Ground state of 10 particles with the inverse-cube repulsion 1/r³ in an annulus

10 identical classical particles are confined to the flat annulus 0.5 ≤ ρ ≤ 1. Each of the 45 pairs adds v = 1/r³, with r the straight-line distance. Enclose the lowest energy E₀ over all configurations.

Bounds are rounded outwards (lower ones down, upper ones up). Gaps come from the printed bounds.

The tangent in r² at r = 1.49 gives v ≥ 0.75575 − 0.20425r² (rounded outwards). All points lie in a ball of squared radius 1, so Σ_pairs r² ≤ 100, and E₀ ≥ 13.5. A regular 10-gon at ρ = 1 has the distances 0.618, 1.176, 1.618, 1.902, 2. Unrounded, they give v = 4.236, 0.6155, 0.2361, 0.1453, 0.1250, so E₀ ≤ 52.96.

The best of 600 numerical descents (one mirror line), with its particles grouped by ρ, and with distances and energies from the unrounded positions:
particles | ρ | azimuths φ (°) | nearest r | Σv within
1 | 0.5 | 295 | 0.59 | 0
9 | 1 | 0 38 77 115 153 191 230 269 320 | 0.59 to 0.66 | 36.53
Pairs between rows add 14.49. The total, verified and rounded up, gives E₀ ≤ 51.02.

Let K(x, x′) = Σ_m K_m(ρ, ρ′) cos m(φ − φ′). If each K_m is a positive semidefinite form in a few functions of ρ, then Σ_ij K, with i = j included, is a sum of squares. Subtracting it and sharing the one-body terms among the pairs gives E₀ ≥ 45 min [v − 2K(x, x′) + W(x) + W(x′)] with W = −K(x, x)/9. With functions adapted to the trial configuration above, a semidefinite program picks K at sampled positions, and the minimum is then bounded rigorously on small cells that cover all positions. Its dual, the relaxed optimum, is a pair distribution that no configuration need have. The table gives its (uncertified) particle count and mean ρ in zones cut midway between the rows above, omitting zones with under 0.01 and merging neighbours whose means nearly coincide. Gaps are relative to 10a|v′(a)| = 107, with a = 0.654 the median nearest distance.
functions for m = 0, 1, … | relaxed optimum | lower bound | gap | seconds
2 1 1 1 | 10 at 1 | 31.8 | 18% | 4.1
3 2 1 1 1 | 0.01 at 0.6, 9.99 at 1 | 39.7 | 11% | 4.3
4 3 2 2 2 1 1 1 | 1.95 at 0.5, 8.05 at 1 | 48.90 | 2.0% | 4.2
5 4 3 3 3 3 2 2 1 1 1 1 | 1.39 at 0.5, 8.61 at 1 | 50.26 | 0.71% | 4.6
6 5 5 5 4 4 4 4 3 3 2 2 2 2 1 1 1 | 1.4 at 0.5, 8.6 at 1 | 50.40 | 0.58% | 5.2

A harmonic costs nothing on a thin ring where its own sum vanishes. On the trial's largest row, the unrounded angles give Σ_ij cos m(φ − φ′) = 0.16, 0.12, 0.11, 0.13, 0.22, 0.45, 1.24, 4.8, 53.1, 20.34, 1.95, 0.91, 0.82, 1.03 for m = 1 to 14. Of the best kernel's gap of 0.62 (with shares from unrounded values), 64% is the trial's Σ_ij K, led by m = 10 (19%), m = 1 (18%), m = 0 (9%) and m = 2 (7%). Passing from sampled positions to whole cells loses 3%, and the rest is pairs above the minimum.

The number n of particles with ρ < 0.75 is 1 in the trial and 1.4 in the best kernel's relaxed optimum. Once n is fixed, pairs with two, one or no particles there can have separate minima. For n = 1 a new kernel gives 9 × 0.98334 + 36 × 1.16186 ≥ 50.67. One more kernel is made for n = 0 and one for n = 2 to 10 together (17 s in all), and each n takes the best bound from any kernel, the earlier ones included:
n | E, at least
0 | 52.92
1 | 50.67
2 | 50.69
3 | 51.74
4 to 10 | 52.63
Bounds above 51.02 rule out all but n = 1 and 2 for a ground state. In all, 50.67 ≤ E₀ ≤ 51.02, a gap of 0.33% against the tangent's 35%.